The order of the levels of a power plus a logarithm

In the continuum in three dimensions, H = −∇² + V(r) (ħ = 1, mass ½), with V(r) = ln r − 4/r. A level's label starts with its number of radial nodes plus one. In what order do the lowest levels come, and how short a proof does each step have?

Bounds are rounded outwards (lower ones down, upper ones up), and each staircase's heights away from the curve that it bounds, sometimes with an extra margin. Gaps between levels come from the printed numbers.

At a fixed energy ε, w = √r times the radial function obeys w″ = Qw in the variable ln r, with Q = (ℓ + ½)² + r²(V − ε). By Sturm's theorem its zeros count the sector's levels below ε, and raising Q can only remove zeros. So a staircase above Q can prove that one level is below ε, and a staircase below Q that the next is above. The table lists consecutive levels from a validated integration, with the running number of states, not counting spin. It then gives the uncertified kinetic energy, the gap to the next level, between the middles of their intervals and relative to the lower one's kinetic energy, a separating ε, and the fewest steps found for the two staircases, with at most 60 each and round radii.

level | E between | states | ⟨T⟩ | gap | ε | steps
1s | −4.524 and −4.523 | 1 | 4.95 | 84% | −2 | 5 + 2
1p | −0.372 and −0.371 | 4 | 1.86 | 9.8% | −0.32 | 56 + 43
2s | −0.189 and −0.188 | 5 | 1.87 | 54% | 0.5 | 8 + 3
1d | 0.821 and 0.822 | 10 | 1.24 | 11% | 0.89 | 20 + 33
2p | 0.959 and 0.960 | 13 | 1.24 | 8.5% | – | none found
3s | 1.065 and 1.066 | 14 | 1.25 | 30% | 1.33 | 17 + 5
1f | 1.4417 and 1.4418 | 21 | 0.998 | 11% | 1.5 | 15 + 32
2d | 1.5487 and 1.5488 | 26 | 0.998 | 9.7% | 1.6 | 34 + 57
3p | 1.6458 and 1.6459 | 29 | 1.00 | – | – | –

Three of these pairs of staircases are written out below. On a step of height ±k², let a be k times its length in ln r. Then y = w′/w becomes k(y + k tanh a)/(k + y tanh a) for +k², and k(y − k tan a)/(k + y tan a) for −k². A finite first step starts w at y = k, and the last step adds a zero if it's entered with y < −k. A wall is an infinitely high step, which starts w at zero or ends the count. Each row gives the radius where a step ends, its height (proved in interval arithmetic), a, the new y and the zeros so far. The proof itself uses unrounded a and y.

For 1s < −2, Q = 0.25 − 4r + 2r² + r² ln r, and a staircase above Q must give at least one zero:
r | height | a | y | zeros
0.18 | 0.26 | – | 0.5099 | 0
0.38 | −0.46 | 0.5068 | 0.09411 | 0
1.3 | −1.12 | 1.302 | −2.830 | 0
2.2 | 4.95 | 1.170 | 20.43 | 1
∞ | wall | – | – | 1

For 1p > −2, Q = 2.25 − 4r + 2r² + r² ln r, and a staircase below Q must give no zeros:
r | height | a | y | zeros
7 | 0.177 | – | 0.4207 | 0
∞ | 167.599 | – | k ≈ 12.95 | 0

For 2s < 0.5, Q = 0.25 − 4r − 0.5r² + r² ln r, and a staircase above Q must give at least two zeros:
r | height | a | y | zeros
0.145 | 0.26 | – | 0.5099 | 0
0.285 | −0.38 | 0.4166 | 0.1736 | 0
0.49 | −1.03 | 0.5500 | −0.4060 | 0
1.55 | −2 | 1.629 | 4.031 | 1
3.1 | −6.08 | 1.709 | −2.024 | 1
4 | −1.56 | 0.3184 | −5.227 | 1
5.8 | 19.37 | 1.635 | 11.40 | 2
∞ | wall | – | – | 2

For 1d > 0.5, Q = 6.25 − 4r − 0.5r² + r² ln r, and a staircase below Q must give no zeros:
r | height | a | y | zeros
1.2 | 0.99 | – | 0.9950 | 0
4.1 | −1.2 | 1.346 | −0.7633 | 0
∞ | 5.16 | – | k ≈ 2.272 | 0

For 3s < 1.33, Q = 0.25 − 4r − 1.33r² + r² ln r, and a staircase above Q must give at least three zeros:
r | height | a | y | zeros
0.038 | 0.3 | – | 0.5477 | 0
0.105 | 0.1 | 0.3214 | 0.4199 | 0
0.17 | −0.2 | 0.2155 | 0.2672 | 0
0.25 | −0.5 | 0.2727 | 0.06276 | 0
0.31 | −0.9 | 0.2041 | −0.1318 | 0
0.4 | −1.2 | 0.2792 | −0.4618 | 0
0.53 | −1.7 | 0.3669 | −1.115 | 0
1.2 | −2.4 | 1.266 | 4.693 | 1
1.5 | −6.2 | 0.5556 | 1.450 | 1
1.9 | −7.8 | 0.6602 | −0.5120 | 1
3 | −9.8 | 1.430 | 147.6 | 2
4.7 | −13.7 | 1.662 | −0.4313 | 2
5.4 | −10.9 | 0.4584 | −2.202 | 2
6.1 | −6.3 | 0.3059 | −4.143 | 2
7.2 | 4.9 | 0.3670 | −9.831 | 2
10 | 57.6 | 2.493 | 8.441 | 3
∞ | wall | – | – | 3

For 1f > 1.33, Q = 12.25 − 4r − 1.33r² + r² ln r, and a staircase below Q must give no zeros:
r | height | a | y | zeros
1.9 | 2.16 | – | 1.470 | 0
2.65 | −0.85 | 0.3067 | 0.7826 | 0
5.7 | −2.89 | 1.302 | −2.018 | 0
7.4 | 2.78 | 0.4352 | −2.647 | 0
∞ | 19.42 | – | k ≈ 4.407 | 0